Moment hierarchy for the mixed-field Ising model on a bond-depleted square lattice, J = (0.2, −0.6, 0.3, 1), g = 1.5, h = 0.3

Spins 1/2 with Pauli matrices X, Y, Z sit on an infinite square lattice with 1/8 of its bonds removed. Its 2D cell has four sites (A1, A2, B, C), and A1(1,0) is A1 shifted by (1,0) cells. Each cell's seven bonds form four symmetry classes:
class 1, J₁ = 0.2: A1–A1(1,0), A2–A2(1,0) (making chains)
class 2, J₂ = −0.6: B–B(1,0) (making chains)
class 3, J₃ = 0.3: A1–C, A2–C(0,1) (making three-site paths)
class 4, J₄ = 1: A1–B, A2–B (making three-site paths)
H = Σ J ZᵢZⱼ − h Σ Xᵢ − g Σ Zᵢ counts each bond once, with g = 1.5 and h = 0.3. Bound the ground-state energy per site, e.

Bounds and proved ranges are rounded outwards (lower ends down, upper ends up). Gaps and percentages come from the printed numbers.

Let z₁, z₂, z₃, z₄ be the means of ⟨ZZ⟩ over each class, x(A), x(B), x(C) those of ⟨X⟩ over each letter's sites and m(A), m(B), m(C) those of ⟨Z⟩ over each letter's sites. Then e = 0.1 z₁ − 0.15 z₂ + 0.15 z₃ + 0.5 z₄ − 0.15 x(A) − 0.075 x(B) − 0.075 x(C) − 0.75 m(A) − 0.375 m(B) − 0.375 m(C). Squares give a first bound. Products are symmetrized, so that anticommuting strings cancel, and a string outside H is bounded by ±1.
Call A1 site 0 and A1(1,0), A1(−1,0), C, B sites 1 to 4, with T₁ = Z₀Z₁+Z₀Z₂, T₂ = Z₀Z₃, T₃ = Z₀Z₄, T₄ = X₀ and T₅ = Z₀. For V = −1.31 − 0.1 T₁ − T₃ + 0.36 T₄ + T₅,
  0 ≤ V² = 1.7161 + 0.262 T₁ + 2.62 T₃ − 0.9432 T₄ − 2.62 T₅ + 0.01 T₁² + 0.2 T₁T₃ − 0.072 T₁T₄ − 0.2 T₁T₅ + T₃² − 0.72 T₃T₄ − 2T₃T₅ + 0.1296 T₄² + 0.72 T₄T₅ + T₅².
On average T₁ = 2z₁, T₃ = z₄, T₄ = x(A), T₅ = m(A), T₁² ≤ 4, T₁T₃ ≤ 2, T₁T₄ = 0, T₁T₅ = 2m(A), T₃² = 1, T₃T₄ = 0, T₃T₅ = m(B), T₄² = 1, T₄T₅ = 0 and T₅² = 1, so 0.524 z₁ + 2.62 z₄ − 0.9432 x(A) − 3.02 m(A) − 2m(B) ≥ −4.2857.
Call B site 0 and B(1,0), B(−1,0), A1, A2 sites 1 to 4, with T₁ = Z₀Z₁+Z₀Z₂, T₂ = Z₀Z₃+Z₀Z₄, T₃ = X₀ and T₄ = Z₀. For V = −2.87 + 0.77 T₁ − 0.63 T₂ + 0.83 T₃ + T₄,
  0 ≤ V² = 8.2369 − 4.4198 T₁ + 3.6162 T₂ − 4.7642 T₃ − 5.74 T₄ + 0.5929 T₁² − 0.9702 T₁T₂ + 1.2782 T₁T₃ + 1.54 T₁T₄ + 0.3969 T₂² − 1.0458 T₂T₃ − 1.26 T₂T₄ + 0.6889 T₃² + 1.66 T₃T₄ + T₄².
On average T₁ = 2z₂, T₂ = 2z₄, T₃ = x(B), T₄ = m(B), T₁² ≤ 4, T₁T₂ ≥ −4, T₁T₃ = 0, T₁T₄ = 2m(B), T₂² ≤ 4, T₂T₃ = 0, T₂T₄ = 2m(A), T₃² = 1, T₃T₄ = 0 and T₄² = 1, so −8.8396 z₂ + 7.2324 z₄ − 4.7642 x(B) − 2.52 m(A) − 2.66 m(B) ≥ −17.7658.
Call C site 0 and A1, A2(0,−1) sites 1 to 2, with T₁ = Z₀Z₁+Z₀Z₂, T₂ = X₀ and T₃ = Z₀. For V = −0.92 − 0.2 T₁ + 0.2 T₂ + T₃,
  0 ≤ V² = 0.8464 + 0.368 T₁ − 0.368 T₂ − 1.84 T₃ + 0.04 T₁² − 0.08 T₁T₂ − 0.4 T₁T₃ + 0.04 T₂² + 0.4 T₂T₃ + T₃².
On average T₁ = 2z₃, T₂ = x(C), T₃ = m(C), T₁² ≤ 4, T₁T₂ = 0, T₁T₃ = 2m(A), T₂² = 1, T₂T₃ = 0 and T₃² = 1, so 0.736 z₃ − 0.368 x(C) − 0.8 m(A) − 1.84 m(C) ≥ −2.0464.
Multiplying by 0.159, 0.01152 and 0.2038 and adding gives e ≥ −1.30315 + R, with the remainder R = 0.01669 z₁ − 0.04817 z₂ + 0.000004 z₃ + 0.00011 z₄ − 0.00004 x(A) − 0.02012 x(B) − 0.000002 x(C) − 0.07775 m(A) − 0.02636 m(B) − 0.000008 m(C) (rounded away from zero). Since z₁ ≥ −1, z₂ ≤ 1, z₃ ≥ −1, z₄ ≥ −1, x(A) ≤ 1, x(B) ≤ 1, x(C) ≤ 1, m(A) ≤ 1, m(B) ≤ 1 and m(C) ≤ 1, R ≥ −0.18926. So e ≥ −1.4925.

Any state bounds e from above. These repeat a unit along the given cell vectors, perhaps with commuting or disjoint gates on top, so that interval arithmetic can evaluate them on the infinite lattice.
optimized unit | repeated by | e ≤
four unentangled spins | (1,0) (0,1) | −1.1811
four spins with 7 commuting gates exp(−iθSᶻSᶻ), one a bond, in local axes | (1,0) (0,1) | −1.1813
one 16-site and one 8-site cluster | (3,1) (3,−1) | −1.1813
one 12-site cluster joined by three 4-site gates | (3,0) (1,1) | −1.1813

The matrix ⟨P†Q⟩ over any list of operators is positive semidefinite in every state. A ground state averaged over symmetries keeps its energy, so entries can be equated under translations and 4 point operations, and many vanish or coincide by spin symmetries and time reversal. Optimizing over the remaining entries, or moments, is a semidefinite program, whose dual certificate is verified in interval arithmetic. Lists are centred on A1, B and C, with 1 included, and reach is the sum of an operator's sites' distances from the centre, in bonds. For example, with A1, A1(1,0), C, B as sites 0 to 3, the matrix's real part includes
P \ Q | Z₀ | Z₁ | Z₂ | Z₃ | iY₀
Z₀ | 1 | z₁ | z₃ | z₄ | x(A)
Z₁ | z₁ | 1 | ⟨Z₁Z₂⟩ | ⟨Z₁Z₃⟩ | 0
Z₂ | z₃ | ⟨Z₁Z₂⟩ | 1 | ⟨Z₂Z₃⟩ | 0
Z₃ | z₄ | ⟨Z₁Z₃⟩ | ⟨Z₂Z₃⟩ | 1 | 0
iY₀ | x(A) | 0 | 0 | 0 | 1

rung | operators added (how many at each centre) | moments | e ≥ | relative gap to −1.1813 | seconds
1 | X, Y, Z to reach 1 (15+15+9); H's own bond strings to reach 1 (4+4+2) | 75 | −1.1819 | 0.051% | <0.1
2 | X, Y, Z to reach 3 (75+75+63); H's own bond strings to reach 3 (14+16+8) | 530 | −1.1818 | 0.042% | 0.4
3 | other Pauli strings on bonds to reach 1 (32+32+16) | 1274 | −1.1814 | 0.0085% | 2
4 | other Pauli strings on bonds to reach 3 (112+128+64) | 2930 | −1.1814 | 0.0085% | 9

Starting from rung 3's −1.1814, each group of operators is either dropped or extended by one shell, and the extensions' gains were used to choose rung 4:
operators | e ≥ if dropped | next reach (how many) | moments | e ≥ if extended
X, Y, Z | −1.1815 | 4 (123+123+111) | 1959 | −1.1814
H's own bond strings | −1.1814 | 5 (32+32+26) | 1585 | −1.1814
other Pauli strings on bonds | −1.1818 | 3 (112+128+64) | 2930 | −1.1814

Rung 3 raises the −1.4925 worked out above to −1.1814, with a separate certificate that isn't printed. So −1.1814 ≤ e ≤ −1.1813. Diagonalizing 12 sites with periods (3,0) (1,1) gives an uncertified −1.1814. Minimizing and maximizing a mean under rung 3 and e ≤ −1.1813 bounds it too.
symmetry-averaged mean | rung 4, uncertified | best trial state | proved range
z₁ | 0.972 | 0.972 | 0.967 to 0.976
z₂ | 0.966 | 0.966 | 0.958 to 0.973
z₃ | 0.936 | 0.936 | not run
z₄ | −0.970 | −0.970 | not run
x(A) | 0.166 | 0.166 | not run
x(B) | 0.184 | 0.184 | not run
x(C) | 0.314 | 0.314 | not run
m(A) | 0.986 | 0.986 | not run
m(B) | −0.982 | −0.982 | not run
m(C) | 0.949 | 0.949 | 0.941 to 0.957
ZZ on A1–B(1,0) (2 steps) | −0.968 | not run | −0.973 to −0.963
ZZ on A1–C(1,0) (2 steps) | 0.936 | not run | 0.927 to 0.944
ZZ on A1–A2(1,0) (3 steps) | 0.972 | not run | 0.967 to 0.976
ZZ on A1–A2(1,−1) (3 steps) | 0.972 | not run | not run
ZZ on A1–A2(2,0) (4 steps) | 0.972 | not run | not run

At other values of g, rung 3 and a state with commuting gates, its repeating unit and angles chosen afresh for each row, give these bounds, beside some of the rung's uncertified means:
g | e ≥ | e ≤ | relative gap | m(A) | m(B) | m(C) | ZZ on A1–B(1,0)
0 | −0.7477 | −0.7469 | 0.11% | 0.00 | 0.00 | 0.00 | −0.93
0.5 | −0.7782 | −0.7779 | 0.039% | 0.96 | −0.98 | −0.24 | −0.95
1 | −0.9469 | −0.9468 | 0.011% | 0.97 | −0.99 | 0.81 | −0.96
2 | −1.4728 | −1.4725 | 0.020% | 0.78 | 0.97 | 0.98 | 0.76
2.5 | −1.9391 | −1.9390 | 0.0052% | 0.94 | 0.99 | 0.99 | 0.93
3.5 | −2.9204 | −2.9203 | 0.0034% | 0.99 | 0.99 | 0.99 | 0.98